A renormalized lower bound for a spin-½ chain with XZX, XZ, ZX and ZZ terms

Each site n ∈ ℤ has a spin ½, with Pauli matrices Xₙ, Yₙ, Zₙ, and

H = Σₙ [XₙZₙ₊₁Xₙ₊₂ + 2 (XₙZₙ₊₁ + ZₙXₙ₊₁) + 0.75 ZₙZₙ₊₁].

Bound the ground-state energy per site, e, by consistent marginals that a matrix-product tensor compresses.

Bounds are rounded outwards (lower ones down, upper ones up). Gaps come from the printed numbers.

Take the matrix-product state with A(↑) = [[6, −7], [7, 0]] and A(↓) = [[12, 3], [−3, −5]]. On the entries 11, 12, 22 of a symmetric M, its transfer map M → ΣAMAᵀ is [[180, −12, 58], [6, −118, −15], [58, 30, 25]], with leading eigenvalue 199.29. Contracting with the left and right fixed points [[0.750, −0.002], [−0.002, 0.250]] and [[0.750, 0.002], [0.002, 0.250]] (shown rounded) gives ⟨XₙZₙ₊₁Xₙ₊₂⟩ = −0.623328, ⟨XₙZₙ₊₁⟩ = −0.602147, ⟨ZₙXₙ₊₁⟩ = −0.602147 and ⟨ZₙZₙ₊₁⟩ = −0.084902, so e ≤ −3.0955. Bond dimension χ = 32 gives e ≤ −3.108919. The best product state found has −2.659759, which puts the correlation energy at about 0.449160. Gaps to −3.108919, in brackets below, are fractions of that.

Minimizing the energy over density matrices of a window whose left and right marginals agree gives e ≥ −3.476 on 3 sites (82%), −3.230 on 4 (27%), −3.154 on 5 (10%), −3.143 on 6 (7.6%) and −3.123 on 7 (3.1%), the last in 3 s.

Beyond six sites, keep only ω = (1⊗W⊗1)ρ(1⊗W⊗1)ᵀ, of side 4χ², where W sends the inner spins to the product of their matrices: ↑↑ → [[−13, −42], [42, −49]], ↑↓ → [[93, 53], [84, 21]], ↓↑ → [[93, −84], [−53, 21]], ↓↓ → [[135, 21], [−21, 16]], and so on. If R and L multiply in one more spin's matrix on the right and on the left, the next length's ω′ ⪰ 0 has tr_right ω′ = (1⊗R)ω(1⊗R)ᵀ and tr_left ω′ = (L⊗1)ω(L⊗1)ᵀ. The true state meets all these conditions whatever the tensor, so each entry below is a lower bound on e. A column ends when it stalls, closes the gap or grows costly.

sites | side of ρ | the tensor above | a χ = 3 tensor with energy −3.1035 | a χ = 4 tensor with energy −3.10871
8 | 256 | −3.122 (2.9%), 0.2 s | −3.122 (2.9%), 0.5 s | −3.122 (2.9%), 3 s
12 | 4096 | −3.1126 (0.82%), 0.4 s | −3.1121 (0.71%), 2 s | −3.1115 (0.57%), 15 s
16 | 65536 | −3.1113 (0.53%), 0.5 s | −3.1107 (0.40%), 3 s | −3.10954 (0.14%), 23 s
24 | 2²⁴ | −3.1111 (0.49%), 0.8 s | −3.1105 (0.35%), 5 s | −3.108992 (0.016%), 48 s
32 | 2³² | −3.1111 (0.49%), 0.9 s | −3.1105 (0.35%), 8 s | not run

Compression leaves a gap of 0.000073 at best in this table, 193 times smaller than the 0.014081 of seven full sites. A random χ = 2 tensor gives −3.140 (6.9%) on 12 sites. Altogether −3.108992 ≤ e ≤ −3.108919. The lower bound comes from the table's entry for 24 sites and χ = 4, and the upper from the state with χ = 32, by separate certificates that are not printed.

uncertified mean | optimum on 24 sites, χ = 4 | a trial state of large χ
XₙZₙ₊₁Xₙ₊₂ | −0.6221 | −0.6224
XₙZₙ₊₁ | −0.6013 | −0.6013
ZₙXₙ₊₁ | −0.6013 | −0.6013
ZₙZₙ₊₁ | −0.1089 | −0.1085